Three spin-½ fermions on a ring with two barriers

Three spin-½ fermions (ħ = m = 1) move in the continuum on a ring of circumference 12, with −6 ≤ x ≤ 6, in the potential v(x) = 2χ[−1.5, −0.5] + 0.2χ[0.5, 1.5], where χ is 1 on its interval and 0 elsewhere. They have the Rydberg-dressed repulsion w(r) = 2/[1 + r⁶] along the chord r = (12/π)|sin(πΔx/12)|. E is the lowest doublet without flux. What does a flux Φ of half a quantum do?

Bounds, including those on one-particle levels, are rounded outwards (lower ones down, upper ones up). Gaps come from the printed numbers.

The lowest one-particle levels are:
Φ | orbital | free wavenumber | energy to first order in v | certified at least
0 | 1 | 0 | 0 + 0.183 | 0.038
0 | 2, 3 | ±(1/6)π | 0.137 + 0.183 ± 0.152 | 0.161, 0.322
0 | 4, 5 | ±(1/3)π | 0.548 + 0.183 ± 0.131 | 0.598, 0.806
½ | 1, 2 | ±(1/12)π | 0.034 + 0.183 ± 0.174 | 0.041, 0.150
½ | 3, 4 | ±(1/4)π | 0.308 + 0.183 ± 0.135 | 0.352, 0.537
Dropping w gives E ≥ 2 × 0.038 + 0.161 = 0.237.

A preliminary trial state gives E ≤ 0.64. Bazley's inequality w ≥ P[P(w + c)⁻¹P]⁻¹P − c holds for any projection P and shift c > 0. If P keeps the orbital products with energy under the cutoff 0.64 + 3c, all others stay at or above 0.64, and a finite matrix gives the bound. Projected singly, the pairs in the orbitals (1,1,2), even or odd under exchange, would trade means for harmonic means:
pair | number | ⟨w⟩ | 1/⟨1/(w + 0.1)⟩ − 0.1
(1,1) even | 1 | 0.543 | 0.074
(1,2) odd | 1.5 | 0.378 − 0.341 ≈ 0.037 | 0.009
(1,2) even | 0.5 | 0.378 + 0.341 ≈ 0.719 | 0.117
First order is about 0.237 + 0.543 + 1.5 × 0.037 + 0.5 × 0.719 ≈ 1.195. The cutoff 0.94 keeps 13 doublets and gives 0.461. The best trial state's main configurations in the first eight orbitals have these uncertified weights.
orbitals | energy | in that matrix's lowest state | in the best trial state
(1,1,2) | 2 × 0.038 + 0.161 = 0.237 | 0.8921 | 0.5382
(1,2,3) | 0.038 + 0.161 + 0.322 = 0.521 | 0.0584 | 0.1478
(2,3,3) | 0.161 + 2 × 0.322 = 0.805 | 0.0231 | 0.1064
(1,1,4) | 2 × 0.038 + 0.598 = 0.674 | 0.0126 | 0.0570
(1,3,4) | 0.038 + 0.322 + 0.598 = 0.958 | left out | 0.0422
(1,2,5) | 0.038 + 0.161 + 0.806 = 1.005 | left out | 0.0306
(2,3,5) | 0.161 + 0.322 + 0.806 = 1.289 | left out | 0.0124
all others | – | 0.0138 | 0.0654

Rayleigh–Ritz gives upper bounds, and gaps are relative to w's effect, 0.392.
c | cutoff | states | lower | upper | gap | time
0.1 | 0.94 | 13 | 0.46 | 0.70 | 61% | 60 ms
0.3 | 1.54 | 34 | 0.578 | 0.654 | 19% | 60 ms
0.7 | 2.74 | 96 | 0.616 | 0.633 | 4.3% | 90 ms
1.5 | 5.14 | 268 | 0.6251 | 0.6295 | 1.1% | 0.12 s
3 | 9.64 | 759 | 0.6273 | 0.6288 | 0.38% | 0.38 s
So 0.6273 ≤ E ≤ 0.6288. The trial state has ⟨Σw⟩ ≈ 0.133 and largest natural occupations 1.493, 0.975, 0.427, 0.072.

The same method encloses the other states.
state | bound without w | main orbitals and weight | lower | upper | minus E
lowest quartet at Φ = 0 | 0.521 | (1,2,3), 96% | 0.63998 | 0.64015 | [0.01118, 0.01285]
lowest doublet at Φ = ½ | 0.232 | (1,1,2), 54% | 0.61834 | 0.61884 | [−0.01046, −0.00846]
lowest quartet at Φ = ½ | 0.543 | (1,2,3), 96% | 0.66111 | 0.66126 | [0.03231, 0.03396]
The flux lowers the ground state by between 0.00846 and 0.01046. The ground state is a doublet at both fluxes.

Other repulsions give:
w | ground state at Φ = 0 | at Φ = ½ | shift
0.2/[1 + r⁶] | doublet [0.32575, 0.32588] | doublet [0.31902, 0.31916] | [−0.00686, −0.00659]
0.5/[1 + r⁶] | doublet [0.42425, 0.42474] | doublet [0.41682, 0.41731] | [−0.00792, −0.00694]
1/[1 + r⁶] | doublet [0.5273, 0.5286] | doublet [0.5187, 0.5200] | [−0.0099, −0.0073]
3/[1 + r⁶] | quartet [0.67627, 0.67663] | doublet [0.6671, 0.6712] | [−0.00953, −0.00507]